Cutting a C₂₂H₁₆ hydrocarbon with four hexagons into fragments: lower bounds in the Hubbard model

The molecule is C₂₂H₁₆, with the SMILES C=Cc1cc2ccc3cc4ccccc4cc3c2cc1C=C. Its 22 carbons, numbered in that order, have one π orbital each, and the 25 bonds are 1–2–…–22, 3–20, 5–18, 8–17 and 10–15. The Hamiltonian is H = −t Σ hᵢⱼ + U Σ nᵢ↑nᵢ↓, where hᵢⱼ = Σσ (c†ᵢσ cⱼσ + h.c.) hops along a bond. Here t = 1 and U = 6, so energies are in units of t.

We bound E₀, the lowest energy of this finite lattice model with 22 π electrons, using interacting pieces of at most six atoms.

Bounds are rounded outwards (lower ones down, upper ones up). Gaps and percentages come from the printed numbers.

From above, the best determinant found, which breaks spin symmetry with |n↑ − n↓| up to 0.94, gives −8.019 and a matrix-product state of bond dimension 300 gives E₀ ≤ −10.220, with a hopping energy of −18.9. For a lower bound, put xᵢ = nᵢ − 1 and qᵢ = xᵢ²/2. Since Σxᵢ = 0, the on-site terms equal 6Σqᵢ. If H is cut into pieces, E₀ is at least the sum of their lowest eigenvalues, each taken over all electron numbers N and spins S (Anderson's bound).

Start with the stars (an atom and its neighbours). A piece that lies inside a larger one is dropped. Each term is shared equally among those of the 20 pieces that contain it. Like pieces share a row.

piece | how many | N, S | energy ≥
−h₁₂ − (1/2)h₂₃ + 6q₁ + 3q₂ + (3/2)q₃ | 2 | 3, 1/2 | −0.8901
−(1/2)(h₂₃ + h₃₄ + h₃,₂₀) + 3q₂ + (3/2)(q₃ + q₂₀) + 2q₄ | 2 | 4, 1 | −0.8646
−(1/2)(h₃₄ + h₄₅) + (3/2)(q₃ + q₅) + 2q₄ | 4 | 3, 1/2 | −0.6813
−(1/2)(h₄₅ + h₅₆ + h₅,₁₈) + 2(q₄ + q₆) + (3/2)(q₅ + q₁₈) | 4 | 4, 1 | −0.9086
−(1/2)(h₅₆ + h₆₇) + (3/2)q₅ + 2(q₆ + q₇) | 4 | 3, 1/2 | −0.6500
−(1/2)(h₅,₁₈ + h₁₇,₁₈ + h₁₈,₁₉) + (3/2)(q₅ + q₁₇ + q₁₈) + 2q₁₉ | 2 | 4, 1 | −0.9391
−(1/2)(h₁₁,₁₂ + h₁₂,₁₃) + 2(q₁₁ + q₁₂ + q₁₃) | 2 | 3, 1/2 | −0.6181

So E₀ ≥ −2×0.8901 − 2×0.8646 − 4×0.6813 − 4×0.9086 − 4×0.6500 − 2×0.9391 − 2×0.6181 = −15.5834. The pieces' ground states disagree: ⟨h₅₆⟩ is 0.91 in {4, 5, 6, 18} but 1.17 in {5, 6, 7} (the trial state has 0.63), and ⟨q₃⟩ is 0.030 in {1, 2, 3} but 0.134 in {2, 3, 4, 20} (the trial state has 0.077). Moving a little of a term to the piece where it contributes the higher energy raises the sum.

The next table tunes the shares, then adds a free-electron piece that spans the whole graph (its minimum is −Σ|one-electron levels|), and then lets overlapping pieces trade terms Sᵢ·Sⱼ, xᵢxⱼ and longer hops that cancel in the sum. A linking piece is a bond that those rings miss, with its neighbours if that makes at most six.

pieces | how many | atoms in each | equal | tuned | free piece | trades | gap/hopping energy | seconds
bonds | 25 | 2 | −27.23 | −26.91 | −22.35 | −22.35 | 64% | 3.7
stars | 20 | 3–4 | −15.59 | −12.74 | −12.74 | −12.66 | 13% | 5.4
connected triples | 36 | 3 | −17.51 | −15.12 | −15.12 | −15.05 | 26% | 11
hexagons with linking pieces | 6 | 5–6 | −13.76 | −13.04 | −13.04 | −12.92 | 14% | 14
connected sets of four | 60 | 4 | −17.00 | −12.51 | −12.51 | −12.06 | 9.7% | 120
bonds with all their neighbours | 23 | 4–6 | −15.08 | −11.87 | −11.87 | −11.55 | 7.0% | 60

For the bonds with all their neighbours, the three steps remove 66%, 0% and 7% of the equal shares' gap. The stars end above the hexagons with linking pieces, although the latter have up to six atoms.

Here is a whole certificate on the hexagons with linking pieces, with the shares from the column “tuned” rounded. A piece's slack is its mean in the trial state less its bound.

piece | copies | N, S | energy ≥ | slack
−(h₁₂ + h₂₃) − 0.4h₃₄ − 0.5h₃,₂₀ + 6(q₁ + q₂) + 5.2q₃ − 0.1q₄ + 0.5q₂₀ | 1 | 4, 0 or 6, 0 | −1.359 | 0.132
−0.6(h₃₄ + h₁₉,₂₀) − (h₄₅ + h₁₈,₁₉) − 0.4h₅,₁₈ + 0.3q₃ + 6.1(q₄ + q₁₉) + 3.1q₅ + 2.5q₁₈ + 0.4q₂₀ | 1 | 6, 0 | −1.979 | 0.457
−0.5h₃,₂₀ − 0.4h₁₉,₂₀ − (h₂₀,₂₁ + h₂₁,₂₂) + 0.5q₃ − 0.1q₁₉ + 5.1q₂₀ + 6(q₂₁ + q₂₂) | 1 | 4, 0 or 6, 0 | −1.367 | 0.133
−(h₅₆ + h₆₇ + h₇₈ + h₁₇,₁₈) − 0.6h₅,₁₈ − 0.7h₈,₁₇ + 2.9q₅ + 6(q₆ + q₇) + 3.5(q₈ + q₁₈) + 4.2q₁₇ | 1 | 6, 0 | −2.899 | 1.022
−(h₈₉ + h₉,₁₀ + h₁₅,₁₆ + h₁₆,₁₇) − 0.3h₈,₁₇ − 0.4h₁₀,₁₅ + 2.5q₈ + 6(q₉ + q₁₆) + 2.7(q₁₀ + q₁₅) + 1.8q₁₇ | 1 | 6, 0 | −2.721 | 0.659
−(h₁₀,₁₁ + h₁₁,₁₂ + h₁₂,₁₃ + h₁₃,₁₄ + h₁₄,₁₅) − 0.6h₁₀,₁₅ + 3.3(q₁₀ + q₁₅) + 6(q₁₁ + q₁₂ + q₁₃ + q₁₄) | 1 | 6, 0 | −2.740 | 0.439

So E₀ ≥ −1.359 − 1.979 − 1.367 − 2.899 − 2.721 − 2.740 = −13.065. The slacks add up to 2.842, which is this certificate's gap up to rounding, and 36% of that lies in the piece on {5, 6, 7, 8, 17, 18}. The best entry in the table of all the cuts gives −11.55 ≤ E₀ ≤ −10.220.